Closed-form bounds for a C₁₃H₁₃ radical with one hexagon in the Hubbard model

The molecule is C₁₃H₁₃, with the SMILES [CH2]C=Cc1ccc(C(=C)C=C)cc1. Its 13 carbons, numbered in that order, have one π orbital each, and the 13 bonds are 1–2–…–9, 10–11, 12–13, 4–13, 7–12 and 8–10. The Hamiltonian is H = −t Σ hᵢⱼ + U Σ nᵢ↑nᵢ↓, where hᵢⱼ = Σσ (c†ᵢσ cⱼσ + h.c.) hops along a bond. Here t = 1 and U = 2.4, so energies are in units of t.

We bracket E₀, the lowest energy of this finite lattice model with 13 π electrons, from the bond graph and its spectrum. Working figures are rounded, while bounds come from interval arithmetic.

Bounds are rounded outwards (lower ones down, upper ones up), and working figures to the nearest. Gaps and percentages come from the printed bounds, and a percentage after “at least” is rounded down.

The graph is bipartite, with the seven atoms 1, 3, 5, 7, 9, 10 and 13 on one sublattice and six on the other, so by Lieb's theorem the ground state has spin 1/2. Its adjacency matrix A has one zero eigenvalue, and the others are ±x, where y = x² solves y⁶ − 13y⁵ + 62y⁴ − 137y³ + 147y² − 72y + 12 = 0. So x = 2.2683, 1.8772, 1.4142, 1 (twice) and 0.5753. Dropping the repulsion gives E₀ ≥ −2Σx ≥ −16.270.

Langer and Mattis's bound splits H − 7.8 by spin, into two copies of Tσ + 0.6Σsᵢ(nᵢσ − ½), where Tσ is one spin's hopping and sᵢ = 2nᵢ,−σ − 1 = ±1 is conserved. With s the diagonal matrix of those signs, each is at least −½tr√(A² + 0.36 − 0.6(As + sA)). Changing sign on one sublattice reverses only the last term, so by concavity it can be dropped:
E₀ ≥ 7.8 − tr√(A² + 0.36) ≈ 7.8 − 2(2.3463 + 1.9708 + 1.5362 + 2×1.1662 + 0.8312) − 0.6 = −10.8338, and the certified bound is E₀ ≥ −10.834.

Counting closed walks avoids the eigenvalues. From tr A² = 26, Jensen's inequality gives E₀ ≥ 7.8 − 13√(2 + 0.36) ≥ −12.171. The graph has 13 bonds, 16 two-bond paths, 19 three-bond paths, three three-armed stars and one 6-cycle, so tr A⁴ = 2×13 + 4×16 = 90 and tr A⁶ = 2×13 + 12×16 + 6×19 + 12×3 + 12×1 = 380. The Gauss rule with these moments of y = x² has nodes at the roots of 247y² − 1300y + 890, 0.8090 and 4.4542, with weights 8.7524 and 4.2476. It can only overestimate √(y + 0.36), whose fourth derivative is negative, so E₀ ≥ −10.983, which recovers 89% of the 1.337 that Jensen lost.

For upper bounds, let the two spins fill the negative levels of −A with opposite staggered potentials ±Δ. At Δ = 0.6, with ω = √(x² + Δ²), each eigenvalue ±x contributes −x²/ω to the hopping energy and Δ/ω to the total staggered moment.

x | eigenvalues | ω | x²/ω | Δ/ω
2.2683 | 2 | 2.3463 | 2.1929 | 0.2557
1.8772 | 2 | 1.9708 | 1.7880 | 0.3044
1.4142 | 2 | 1.5362 | 1.3019 | 0.3906
1.0000 | 4 | 1.1662 | 0.8575 | 0.5145
0.5753 | 2 | 0.8312 | 0.3982 | 0.7218
0.0000 | 1 | 0.6000 | 0.0000 | 1.0000

The hopping energy is −14.7920, and the moment per atom is m = 0.49254. Each atom's double occupancy is (1 − mᵢ²)/4, and uneven moments only lower the total, so this spin-density wave's repulsion is at most 7.8(1 − m²) ≈ 5.9078, and E₀ ≤ −8.884. A self-consistent unrestricted determinant reaches −8.971, with |n↑ − n↓| = 0.70 (9), 0.69 (1), 0.64 (11), 0.56 (3), 0.47 (10), 0.43 (2), 0.39 (8), 0.38 (5, 13), 0.37 (6, 12), 0.32 (7) and 0.30 (4) on the atoms in brackets.

A product of singlets puts the six-electron ground state on the hexagon {4, 5, 6, 7, 12, 13} (at most −4.9928) and the two-electron one on 2–3, 8–9 and 10–11 (1.2 − √5.44 = −1.1324 each), and leaves one electron on atom 1. The other four bonds average to zero, so E₀ ≤ −8.389.

With the unrestricted determinant, −10.834 ≤ E₀ ≤ −8.971, a gap of 21% of that state's binding energy from separate atoms. A matrix-product state of bond dimension 200 reaches −10.080, so at least 59% of that gap is on the upper side. The ground state is also a trial state at any other U′, with energy E₀ + (U′ − 2.4)D, where D = Σ⟨nᵢ↑nᵢ↓⟩. Langer and Mattis's bound is −14.855 at U′ = 0.5 and −7.621 at U′ = 5, so (−7.621 + 10.080)/2.6 ≤ D ≤ (−10.080 + 14.855)/1.9. The mean double occupancy D/13 therefore lies between 0.072 and 0.194.